Anticommutation bounds for the Kitaev–Heisenberg model on a 7-site fragment of the triangular lattice

With Pauli matrices X, Y, Z on 7 sites, H is the sum of
−YᵢYⱼ − ZᵢZⱼ on i–j = 1–3, 5–6
−XᵢXⱼ − ZᵢZⱼ on i–j = 1–2, 3–4, 6–7
−XᵢXⱼ − YᵢYⱼ on i–j = 2–3, 4–6, 5–7
Bound its lowest eigenvalue E₀.

Bounds, including those on the stars' eigenvalues, are rounded outwards (lower ones down, upper ones up). Percentages come from the printed bounds.

The 16 terms alone give E₀ ≥ −16×1 = −16. If strings P anticommute in pairs, (Σ cP)² = Σ c². Split H into such groups, and add up their minima:
  −Y₁Y₃ − Z₁Z₂ − X₂X₃ ≥ −√3
  −Z₁Z₃ − X₁X₂ − Y₂Y₃ ≥ −√3
  −Y₅Y₆ − Z₆Z₇ − X₅X₇ ≥ −√3
  −Z₅Z₆ − X₆X₇ − Y₅Y₇ ≥ −√3
  −X₃X₄ − Y₄Y₆ ≥ −√2
  −Z₃Z₄ − X₄X₆ ≥ −√2
So E₀ ≥ −4×√3 − 2×√2 ≥ −9.757.

Or split H into stars, each with half of each of one site's bonds. Their lowest eigenvalues are at least −1.367 for {1,2,4,5,7} and −1.708 for {3,6}, so E₀ ≥ −10.251.

From above, take a stabilizer state with Z₅Z₆ = X₁X₂ = Z₁Z₂ = X₃X₄ = Z₃Z₄ = Z₆Z₇ = +1. The other 10 terms average 0, as each anticommutes with one of these (Y₁Y₃ with X₁X₂, Z₁Z₃ with X₁X₂, Y₅Y₆ with Z₆Z₇, X₆X₇ with Z₅Z₆, X₂X₃ with Z₁Z₂, Y₂Y₃ with X₁X₂, X₄X₆ with Z₅Z₆, Y₄Y₆ with Z₅Z₆, …). So E₀ ≤ −6×1 = −6.

Diagonalization certifies −7.50923 ≤ E₀ ≤ −7.50922. Relative to that upper bound, the groups are 30% off, the stars 37% and the stabilizer state 20%. A moment bound minimizes ⟨H⟩ requiring only ⟨O†O⟩ ≥ 0, for O in the span of 1 and:
  the 21 single Paulis (63 moments after symmetry): no gain over −16
  the 16 terms, knowing only which anticommute (Lovász): E₀ ≥ −9.657, 29% off
  the terms, with their true products (97 moments): E₀ ≥ −7.728, 2.9% off
  + all strings on a site or bond (420 moments): E₀ ≥ −7.621, 1.5% off
  + products of touching terms (550 moments, 0.1 s): E₀ ≥ −7.523, 0.18% off
  + products of any two terms (842 moments, 0.7 s): E₀ ≥ −7.50923, <0.001% off

Uncertified means of each type of term:
term | Lovász | last relaxation | a ground state
YY on 1–3, 5–6 | 0.500 | 0.065 | 0.065
ZZ on 1–3, 5–6 | 0.500 | 0.065 | 0.065
XX on 1–2, 3–4, 6–7 | 0.638 | 0.751 | 0.751
ZZ on 1–2, 3–4, 6–7 | 0.638 | 0.457 | 0.457
XX on 2–3, 4–6, 5–7 | 0.638 | 0.751 | 0.751
YY on 2–3, 4–6, 5–7 | 0.638 | 0.457 | 0.457